A quantum dot of ten unit cubes in two layers

Layer 1:
· A ·
B C D
E F ·

Layer 2:
· G ·
H I ·
· J ·

Layers are stacked along z, with x to the right and y up the page. Bound the lowest eigenvalue λ of the continuum −∇² in the union of A to J, with ψ = 0 on its surface. Which shared faces matter most to the lower bound?

Bounds are rounded outwards (lower ones down, upper ones up). Gaps and losses come from the printed bounds.

Enlarging the dot lowers λ, so the enclosing 3×3×2 box gives λ ≥ π²(1/9 + 1/9 + 1/4) ≥ 4.660. The ball of the same volume 10, with a radius just under 1.3366, lies lower too (Faber–Krahn), so λ ≥ π²/1.3366² ≥ 5.524. Along a wall-to-wall chord of length ℓ, the kinetic energy is at least π²/ℓ² per unit probability. Summed over the axis-parallel chords through a point, 1/ℓ² is 1/9 + 1/9 + 1/4 = 17/36 in C; 1/9 + 1/4 + 1/4 = 11/18 in B, F and I; 1/9 + 1/4 + 1 = 49/36 in A, G and J; 1/4 + 1/4 + 1 = 3/2 in E and H; 1/9 + 1 + 1 = 19/9 in D. So λ ≥ 17π²/36 ≥ 4.660.

A plane section, which costs at least its own lowest level (certified separately), can replace two of the chords. Each cube then pays for its section and for the chord normal to it.

normal | sections and their lower bounds | a cheapest cube | λ ≥
x | ACFGIJ 3.56; BEH 9.58; D 19.73 | C: 3.56 + π²/9 | 4.65
y | BCDHI 4.69; EFJ 9.58; AG 12.33 | C: 4.69 + π²/9 | 5.78
z | ABCDEF 4.31; GHIJ 8.10 | A: 4.31 + π²/4 | 6.77

The inscribed 1×3×2 box ACFGIJ gives λ ≤ 49π²/36 ≤ 13.44. A better trial state mixes the normalized ground states of three boxes, each extended by zero: u₁ on ACFGIJ (1×3×2, level 13.44), u₂ on BCEF (2×2×1, level 14.81) and u₃ on BCHI (2×1×2, level 14.81). Where they overlap, (∫uᵢuⱼ, ∫∇uᵢ·∇uⱼ) is (0.291, 1.77) for u₁u₂; (0.429, 2.60) for u₁u₃; (0.360, 2.67) for u₂u₃. These are rounded to the safe side, and ψ = 10u₁ + 6u₂ + 7u₃ has ∫ψ² ≥ 310.22 and ∫|∇ψ|² ≤ 3403.53, so λ ≤ 10.98.

Hersch's method gives each shared face its own number p, and adds p∫ψ² over that face to the energy on one side and −p∫ψ² on the other, which changes nothing in total. Each cube then separates into intervals with these Robin coefficients at their ends (∞ at walls), and λ is at least the lowest cube's level. The table gives each interval's two coefficients and its ground state, with rounded constants and coordinates measured within the cube, and adds up the exact levels, each rounded down.

cube | x ends: ground state | y | z | level ≥
A | (∞, ∞): sin(πx) | (−2.1, ∞): sinh(2.03(1−y)) | (∞, 0.2): sin(1.69z) | 9.86 − 4.12 + 2.85 = 8.59
B | (∞, −0.9): sin(0.542x) | (1.3, ∞): sin(2.12(1−y)) | (∞, 0.7): sin(1.92z) | 0.29 + 4.49 + 3.68 = 8.46
C | (0.9, 3.3): sin(1.62(1−x) + 0.46) | (1, 2.1): cos(1.52y − 0.58) | (∞, 0.6): sin(1.88z) | 2.62 + 2.32 + 3.53 = 8.47
D | (−3.3, ∞): sinh(3.29(1−x)) | (∞, ∞): sin(πy) | (∞, ∞): sin(πz) | −10.83 + 9.86 + 9.86 = 8.89
E | (∞, −1.1): sinh(0.553x) | (∞, −1.3): sinh(0.978y) | (∞, ∞): sin(πz) | −0.31 − 0.96 + 9.86 = 8.59
F | (1.1, ∞): sin(2.06(1−x)) | (∞, −1): y | (∞, 1.1): sin(2.06z) | 4.24 + 4.24 = 8.48
G | (∞, ∞): sin(πx) | (−1.9, ∞): sinh(1.80(1−y)) | (−0.2, ∞): sin(1.43(1−z)) | 9.86 − 3.24 + 2.05 = 8.67
H | (∞, −1.6): sinh(1.43x) | (∞, ∞): sin(πy) | (−0.7, ∞): sin(0.921(1−z)) | −2.04 + 9.86 + 0.84 = 8.66
I | (1.6, ∞): sin(2.20(1−x)) | (1.3, 1.9): cos(1.57y − 0.69) | (−0.6, ∞): sin(1.05(1−z)) | 4.83 + 2.46 + 1.10 = 8.39
J | (∞, ∞): sin(πx) | (∞, −1.3): sinh(0.978y) | (−1.1, ∞): sinh(0.553(1−z)) | 9.86 − 0.96 − 0.31 = 8.59

Hence λ ≥ 8.39, set by I, which beats the planes' 6.77. Subdividing tightens this. Each row below uses the optimal p on its grid for the lower bound, and Rayleigh–Ritz with piecewise triquadratic functions for the upper one. Graded parts grow as 1:3:5 from both ends.

parts per side | numbers p | functions | lower | upper | gap/upper | time
1 | 13 | 27 | 8.50 | 9.71 | 12% | 10 ms
2 equal | 172 | 399 | 8.68 | 9.49 | 8.5% | 40 ms
4 equal | 1648 | 4095 | 8.98 | 9.40 | 4.5% | 0.4 s
4 graded | 1648 | 4095 | 9.10 | 9.37 | 2.9% | 0.4 s
6 graded | 5868 | 14927 | 9.21 | 9.35 | 1.5% | 3.8 s

The undivided cubes give 8.508 with optimal p. Here one face at a time is held at p = 0, a plain Neumann cut, and the others are re-optimized.

face | size of its best p | λ ≥ | loss
C–D | 3.36 | 7.703 | 0.805
A–C | 2.14 | 7.925 | 0.583
H–I | 1.58 | 7.983 | 0.525
G–I | 1.92 | 8.158 | 0.350
B–C | 0.94 | 8.182 | 0.326
C–F | 0.98 | 8.194 | 0.314
I–J | 1.37 | 8.248 | 0.260
C–I | 0.58 | 8.252 | 0.256
B–E | 1.31 | 8.294 | 0.214
E–F | 1.12 | 8.359 | 0.149
F–J | 1.05 | 8.373 | 0.135
B–H | 0.79 | 8.409 | 0.099
A–G | 0.25 | 8.506 | 0.002